Exactly solvable pieces for the spin-1 Heisenberg model on the pendant-spin martini lattice, J = (−1, 2/3, 1/2, 1)

Spins 1 sit on the infinite martini lattice with one extra site hanging from every site. Its 2D cell has eight sites (A1 to A3, B, C1 to C3, D), and B(0,−1) is B shifted by (0,−1) cells. Each cell's ten bonds form four symmetry classes:
class 1, J₁ = −1: A1–A2, A1–A3, A2–A3 (making triangles)
class 2, J₂ = 2/3: A1–B(0,−1), A2–B(−1,0), A3–B (making three-arm stars)
class 3, J₃ = 1/2: A1–C1, A2–C2, A3–C3 (to the pendant sites, making dimers)
class 4, J₄ = 1: B–D (to the pendant sites, making dimers)
H = Σ J Sᵢ·Sⱼ counts each bond once, with ħ = 1. Bound the ground-state energy per site, e.

Decimal bounds are rounded outwards (lower ones down, upper ones up). Gaps and percentages come from the printed numbers.

Let cₖ be the mean of ⟨S·S⟩ over class k. The classes have 3/8, 3/8, 3/8 and 1/8 bonds per site, so e = −(3/8)c₁ + (1/4)c₂ + (3/16)c₃ + (1/8)c₄. An operator inequality on a small piece, averaged over its symmetry copies, constrains c₁, c₂, c₃ and c₄ in any state. Minimizing e under such constraints gives a lower bound. A piece's sites are numbered as listed, and a sum of spins shares its letter with its quantum number.

Single bonds allow −2 ≤ c₁, c₂, c₃, c₄ ≤ 1, so e ≥ −3/2, with the optimum c = (1, −2, −2, −2).

Stars.
(a) On the two-arm star {A1, C1, B(0,−1)}, K = S₂+S₃ and T = S₁+K give S₁·K = (1/2)T(T+1) − (1/2)K(K+1) − 1, with minimum −3 at (K, T) = (2, 1) (next −2 at (1, 0), then −1 at (1, 1) and (2, 2)). Its bonds 1–3 (class 2) and 1–2 (class 3) give c₂ + c₃ ≥ −3, which the last optimum's −4 violates.
(b) The two-arm star {B, A3, D} has the levels of (a). Its bonds 1–2 (class 2) and 1–3 (class 4) give c₂ + c₄ ≥ −3, which the last optimum's −4 violates.
By c₁ ≤ 1, c₄ ≥ −2, (a) and (b), e = (3/8)(−c₁) + (1/16)c₄ + (3/16)(c₂ + c₃) + (1/16)(c₂ + c₄) ≥ −3/8 − 1/8 − 9/16 − 3/16 = −5/4, now at c = (1, −1, −2, −2).

Simplices gain nothing, as c = (1, −1, −2, −2) still satisfies the one inequality kept for these pieces: 3c₁ ≥ −3, from equal weights on the triangle {A1, A2, A3}.

Pieces with weighted inner bonds gain nothing, as c = (1, −1, −2, −2) still satisfies all 14 inequalities kept for these pieces, which aren't listed here.

Trial states give upper bounds.
Put B, C1, C2 and C3 down and A1, A2, A3 and D up in every cell. Then 0 of 3, 3 of 3, 3 of 3 and 1 of 1 bonds are antiparallel, so c = (1, −1, −1, −1) and e ≤ −15/16 = −0.9375.
On each antiparallel bond, with i up and j down, now apply exp(−2iθ SˣᵢSʸⱼ), and write s = sin θ, u = cos θ. These gates commute, and a partner of spin S shortens a site's mean spin by u^(2S). Summing 2S over a site's partners gives m = 4 (A1, A2, A3), 8 (B) and 2 (C1, C2, C3, D). With g = uᵐ⁻¹, a gated bond's ⟨S·S⟩ is multiplied by gᵢgⱼ + s(gᵢ + gⱼ), and any other's by u^(2S) for each partner that its ends don't share:
  c₁ = u⁸
  c₂ = −u¹⁰ − su³ − su⁷
  c₃ = −u⁴ − su − su³
  c₄ = −u⁸ − su − su⁷
At s = 0.15, c ≈ (0.9130, −1.1759, −1.2488, −1.1998) and e ≤ −1.0204.

Each row keeps the pieces above it, except in the last column. Gaps run from the exact fractions above to the −1.0204 of the gated state, relative to its magnitude.
pieces added | inequalities kept for these pieces (the strongest for each left side) | e ≥ | gap | e ≥ from these and single bonds
single bonds | 8 | −1.5000 | 47% | −1.5000
stars | 12 | −1.2500 | 23% | −1.2500
simplices | 1 | −1.2500 | 23% | −1.5000
pieces with weighted inner bonds | 14 | −1.2500 | 23% | −1.5000
Of the inequalities kept in all rows together, 24 aren't printed above, as no bound in the table needs them.

So −1.2500 ≤ e ≤ −1.0204. The gated state leaves slack 0.0870 in c₁ ≤ 1, 0.8002 in c₄ ≥ −2, 0.5753 in (a) and 0.6243 in (b). Multiplied by 3/8, 1/16, 3/16 and 1/16, that is 14%, 22%, 47% and 17% of the gap of 0.2296. With e ≤ −1.0204, single bonds and the lettered inequalities force c₁ ≥ 0.387; c₂ ≤ −0.081; c₃ ≤ −0.108; c₄ ≤ 0.337.

Varying J₂ alone also uses:
  3c₂ ≥ −4, from equal weights on the three-arm star {B, A3, A1(0,1), A2(1,0)}
  3c₂ + c₄ ≥ −5, from equal weights on the four-arm star {B, A3, D, A1(0,1), A2(1,0)}
The bound is then a broken line:
J₂ | optimal c | e ≥
0 to 3/2 | (1, −1, −2, −2) | −1 − (3/8)J₂
3/2 to 2 | (1, −4/3, −5/3, −1) | −13/16 − (1/2)J₂